Barta and Temple with polynomials for a linear-plus-quadratic potential in a ball

(a) A particle in the unit ball, with ψ = 0 on the boundary, has H = −∇² + V with V = 2r + 12r² (ħ²/2m = 1). E₀ is its lowest energy. Enclose E₀.
(b) As in (a), with V = 4r + 12r².
(c) As in (a), with V = 20r + 12r².

Bounds are rounded outwards (lower ones down, upper ones up), the second level without V is rounded down, and energy variances are rounded up. Gaps and percentages come from the rounded numbers as printed.

(a) The ground state has no node, so work among radial states. Here ∇²ψ = ψ″ + 2ψ′/r, with weight r².

If ψ > 0 inside, Barta's inequality gives E₀ ≥ inf U, where U = Hψ/ψ.

For ψ = (1 − r)(1 − r/2) = 1 − 3r/2 + r²/2, Hψ = 3/r − 3 + 2r + 9r² − 17r³ + 6r⁴, and
  r(2 − r)(U − 95/8) = 6 − 95r/4 + 127r²/8 + 22r³ − 12r⁴ = (r − 1/2)²[(1 − r)(2 + 12r) + 17/2] + (147/8)(r − 3/7)² ≥ 0
so E₀ ≥ 95/8 = 11.875.

Without V the second level of this sector is 4π² > 39. As
  V = 2r + 12r² ≥ 0
H's second level is E₁ ≥ 39 = ρ. If E₁ ≥ ρ, then (H − E₀)(H − ρ) ≥ 0, so a state of mean energy η < ρ and variance σ² gives Temple's bounds η − σ²/(ρ − η) ≤ E₀ ≤ η.

For ψ = 1 − 2r/3 − r² + 2r³/3, (H − 14)ψ = 4/(3r) − 8 + 10r/3 + 74r²/3 − 58r³/3 − 32r⁴/3 + 8r⁵. Averaging over the normalized measure, ⟨rⁿ⟩ = 3/(n + 3). Then
  ‖ψ‖² = ⟨1 − 4r/3 − 14r²/9 + 8r³/3 + r⁴/9 − 4r⁵/3 + 4r⁶/9⟩ = 1 − 1 − 14/15 + 4/3 + 1/21 − 1/2 + 4/27 = 181/1890
  (ψ, (H − 14)ψ) = ⟨4/(3r) − 80/9 + 22r/3 + 94r²/3 − 400r³/9 − 182r⁴/9 + 458r⁵/9 − 68r⁶/9 − 136r⁷/9 + 16r⁸/3⟩ = 2 − 80/9 + 11/2 + 94/5 − 200/9 − 26/3 + 229/12 − 68/27 − 68/15 + 16/11 = 49/5940
  ‖(H − 14)ψ‖² = ⟨16/(9r²) − 64/(3r) + 656/9 + 112r/9 − 3916r²/9 + 1336r³/3 + 6044r⁴/9 − 10376r⁵/9 − 892r⁶/9 + 7264r⁷/9 − 1760r⁸/9 − 512r⁹/3 + 64r¹⁰⟩ = 16/3 − 32 + 656/9 + 28/3 − 3916/15 + 668/3 + 6044/21 − 1297/3 − 892/27 + 3632/15 − 160/3 − 128/3 + 192/13 = 6109/12285
so η = 14 + (49/5940)/(181/1890) = 56091/3982 and σ² = (6109/12285)/(181/1890) − (343/3982)² < 5.19. Thus E₀ ≥ 56091/3982 − 5.19/(39 − 56091/3982) > 13.877.

So 13.877 ≤ E₀ ≤ 14.087, a gap of 2.1% of the kinetic energy (10.1). Numerically (uncertified) E₀ ≈ 14.0508. On the same scale the lower bounds 11.875 and 13.877 miss it by 22% and 1.7%, and the upper by 0.36%.

(b) For ψ = (1 − r)(1 − r/2) = 1 − 3r/2 + r²/2, Hψ = 3/r − 3 + 4r + 6r² − 16r³ + 6r⁴, and
  r(2 − r)(U − 38/3) = 6 − 76r/3 + 62r²/3 + 20r³ − 12r⁴ = (r − 1/3)²[12r(1 − r) + 5] + 25(r − 7/15)² ≥ 0
so E₀ ≥ 38/3 > 12.666.

As
  V = 4r + 12r² ≥ 0
H's second level is E₁ ≥ 39 = ρ.

For ψ = 1 − 2r/3 − r² + 2r³/3, (H − 15)ψ = 4/(3r) − 9 + 6r + 73r²/3 − 22r³ − 28r⁴/3 + 8r⁵. Averaging over the normalized measure, ⟨rⁿ⟩ = 3/(n + 3). Then
  ‖ψ‖² = ⟨1 − 4r/3 − 14r²/9 + 8r³/3 + r⁴/9 − 4r⁵/3 + 4r⁶/9⟩ = 1 − 1 − 14/15 + 4/3 + 1/21 − 1/2 + 4/27 = 181/1890
  (ψ, (H − 15)ψ) = ⟨4/(3r) − 89/9 + 32r/3 + 272r²/9 − 452r³/9 − 15r⁴ + 472r⁵/9 − 32r⁶/3 − 128r⁷/9 + 16r⁸/3⟩ = 2 − 89/9 + 8 + 272/15 − 226/9 − 45/7 + 59/3 − 32/9 − 64/15 + 16/11 = 13/3465
  ‖(H − 15)ψ‖² = ⟨16/(9r²) − 24/r + 97 − 388r/9 − 1382r²/3 + 5968r³/9 + 4657r⁴/9 − 3980r⁵/3 + 1132r⁶/9 + 800r⁷ − 2384r⁸/9 − 448r⁹/3 + 64r¹⁰⟩ = 16/3 − 36 + 97 − 97/3 − 1382/5 + 2984/9 + 4657/21 − 995/2 + 1132/27 + 240 − 2384/33 − 112/3 + 192/13 = 145097/270270
so η = 15 + (13/3465)/(181/1890) = 29943/1991 and σ² = (145097/270270)/(181/1890) − (78/1991)² < 5.61. Thus E₀ ≥ 29943/1991 − 5.61/(39 − 29943/1991) > 14.805.

So 14.805 ≤ E₀ ≤ 15.040, a gap of 2.3% of the kinetic energy (10.1). Numerically (uncertified) E₀ ≈ 14.9874. On the same scale the lower bounds 12.666 and 14.805 miss it by 23% and 1.8%, and the upper by 0.52%.

(c) For ψ = (1 − r)(1 − r/2) = 1 − 3r/2 + r²/2, Hψ = 3/r − 3 + 20r − 18r² − 8r³ + 6r⁴, and
  r(2 − r)(U − 56/3) = 6 − 112r/3 + 176r²/3 + 4r³ − 12r⁴ = (r − 1/3)²[(1 − r)(16 + 12r) + 106/3] + 6(r − 2/9)² ≥ 0
so E₀ ≥ 56/3 > 18.66.

As
  V = 20r + 12r² ≥ 0
H's second level is E₁ ≥ 39 = ρ.

For ψ = 1 − r/2 − 3r²/2 + r³, (H − 22)ψ = 1/r − 13 + 19r + 35r² − 58r³ + 2r⁴ + 12r⁵. Averaging over the normalized measure, ⟨rⁿ⟩ = 3/(n + 3). Then
  ‖ψ‖² = ⟨1 − r − 11r²/4 + 7r³/2 + 5r⁴/4 − 3r⁵ + r⁶⟩ = 1 − 3/4 − 33/20 + 7/4 + 15/28 − 9/8 + 1/3 = 79/840
  (ψ, (H − 22)ψ) = ⟨1/r − 27/2 + 24r + 46r² − 117r³ − 5r⁴/2 + 133r⁵ − 67r⁶ − 16r⁷ + 12r⁸⟩ = 3/2 − 27/2 + 18 + 138/5 − 117/2 − 15/14 + 399/8 − 67/3 − 24/5 + 36/11 = 397/9240
  ‖(H − 22)ψ‖² = ⟨1/r² − 26/r + 207 − 424r − 665r² + 2842r³ − 1007r⁴ − 4296r⁵ + 3960r⁶ + 608r⁷ − 1388r⁸ + 48r⁹ + 144r¹⁰⟩ = 3 − 39 + 207 − 318 − 399 + 1421 − 3021/7 − 1611 + 1320 + 912/5 − 4164/11 + 12 + 432/13 = 7577/5005
so η = 22 + (397/9240)/(79/840) = 19515/869 and σ² = (7577/5005)/(79/840) − (397/869)² < 15.9. Thus E₀ ≥ 19515/869 − 15.9/(39 − 19515/869) > 21.49.

So 21.49 ≤ E₀ ≤ 22.46, a gap of 8.9% of the kinetic energy (10.9). Numerically (uncertified) E₀ ≈ 22.187. On the same scale the lower bounds 18.66 and 21.49 miss it by 32% and 6.4%, and the upper by 2.5%.